Smearing bounds for an electron gas in three bands

Point charges Z fill space on a rigid background of charge density −3/(4πr_s³), with Coulomb forces, in Hartree units. We bound the ground-state energy per particle, ε, at r_s = 0.6, 3, 10 and 80.

Species | Fixed share | Z | Principal masses | Statistics
A | 0.3 | 1 | 1, 1, 5 | Fermi, two flavours
B | 0.5 | 1 | 2 | Fermi, eight flavours
C | 0.2 | 1 | 3 | Fermi, two flavours

Bounds are rounded outwards (lower ones down, upper ones up) unless marked ≈, and each species' trial energy is rounded up. Gaps come from the printed numbers.

Following Lieb and Narnhofer, smear each charge over a radius R, with a share Q(y) of it within yR. By Newton's theorem that lowers the repulsion, and with the self-energies Z²α/R added the electrostatic energy is positive. Here α = (1 + ∫₀¹Q²/y² dy)/2. The background costs ZβR²/(2r_s³) more, with β = ∫₀¹y² dQ. The best R = r_s∛(Zα/β) bounds the potential energy by −cZ^(5/3)/r_s, where c = (3/2)∛(α²β).

(a) The density ∝ y²(1 + 2y²) has Q = (7/17)y⁵ + (10/17)y⁷, so Q²/y² = (49/289)y⁸ + (140/289)y¹⁰ + (100/289)y¹². Then 2α = 1 + 49/2601 + 140/3179 + 100/3757 = 405230/371943, and β = 5/17 + 70/153 = 115/153. So ∛(α/β) = 0.8982 and c ≤ 0.9097.

(b) The density ∝ y³(1 + 2y)(1 − y)² has Q = 12y⁶ − 27y⁸ + 16y⁹, so Q²/y² = 144y¹⁰ − 648y¹² + 384y¹³ + 729y¹⁴ − 864y¹⁵ + 256y¹⁶. Then 2α = 1 + 144/11 − 648/13 + 192/7 + 243/5 − 54 + 256/17 = 113346/85085, and β = 9 − 108/5 + 144/11 = 27/55. So ∛(α/β) = 1.107 and c ≤ 0.9025.

(c) The density ∝ y(1 + 2y)(1 − y²) has Q = (105/83)y⁴ + (168/83)y⁵ − (70/83)y⁶ − (120/83)y⁷, so Q²/y² = (11025/6889)y⁶ + (35280/6889)y⁷ + (13524/6889)y⁸ − (48720/6889)y⁹ − (35420/6889)y¹⁰ + (16800/6889)y¹¹ + (14400/6889)y¹². Then 2α = 1 + 1575/6889 + 4410/6889 + 4508/20667 − 4872/6889 − 3220/6889 + 1400/6889 + 14400/89557 = 342902/268671, and β = 70/83 + 120/83 − 105/166 − 280/249 = 265/498. So ∛(α/β) = 1.062 and c ≤ 0.9010.

The uniform ball has α = β = 3/5 and c = 9/10, the best of these. Ideal Fermi seas, with the masses' geometric mean, bound the kinetic energy by (0.3 × 0.28958 + 0.5 × 0.13812 + 0.2 × 0.12596)/r_s² ≈ 0.18113/r_s². From above, fermions take the best of a Fermi sea, a polarized one and a polarized determinant of Gaussians on a bcc lattice. The species are either mixed but independent, or apart in neutral domains, and the table has each one's energy per particle.

r_s | 0.6 | 3 | 10 | 80
ε ≥, (a) | −1.014 | −0.2832 | −0.08916 | −0.01135
ε ≥, (b) | −1.002 | −0.2808 | −0.08844 | −0.01126
ε ≥, (c) | −0.999 | −0.2803 | −0.08829 | −0.01124
ε ≥, uniform balls | −0.997 | −0.2799 | −0.08819 | −0.01123
A mixed | 0.321 (sea) | −0.0708 (polarized) | −0.03777 (crystal) | −0.00651 (crystal)
B mixed | 0.002 (sea) | −0.0923 (crystal) | −0.04741 (crystal) | −0.00784 (crystal)
C mixed | −0.096 (sea) | −0.1005 (crystal) | −0.04010 (crystal) | −0.00600 (crystal)
ε ≤, mixed | 0.079 | −0.0874 | −0.04305 | −0.00707
A apart | 1.073 (sea) | −0.0727 (sea) | −0.04912 (crystal) | −0.00939 (crystal)
B apart | 0.128 (sea) | −0.0949 (polarized) | −0.05611 (crystal) | −0.00971 (crystal)
C apart | 0.260 (sea) | −0.1330 (crystal) | −0.06223 (crystal) | −0.00998 (crystal)
ε ≤, apart | 0.438 | −0.0958 | −0.05523 | −0.00966
best gap/(0.9/r_s) | 72% | 61% | 37% | 14%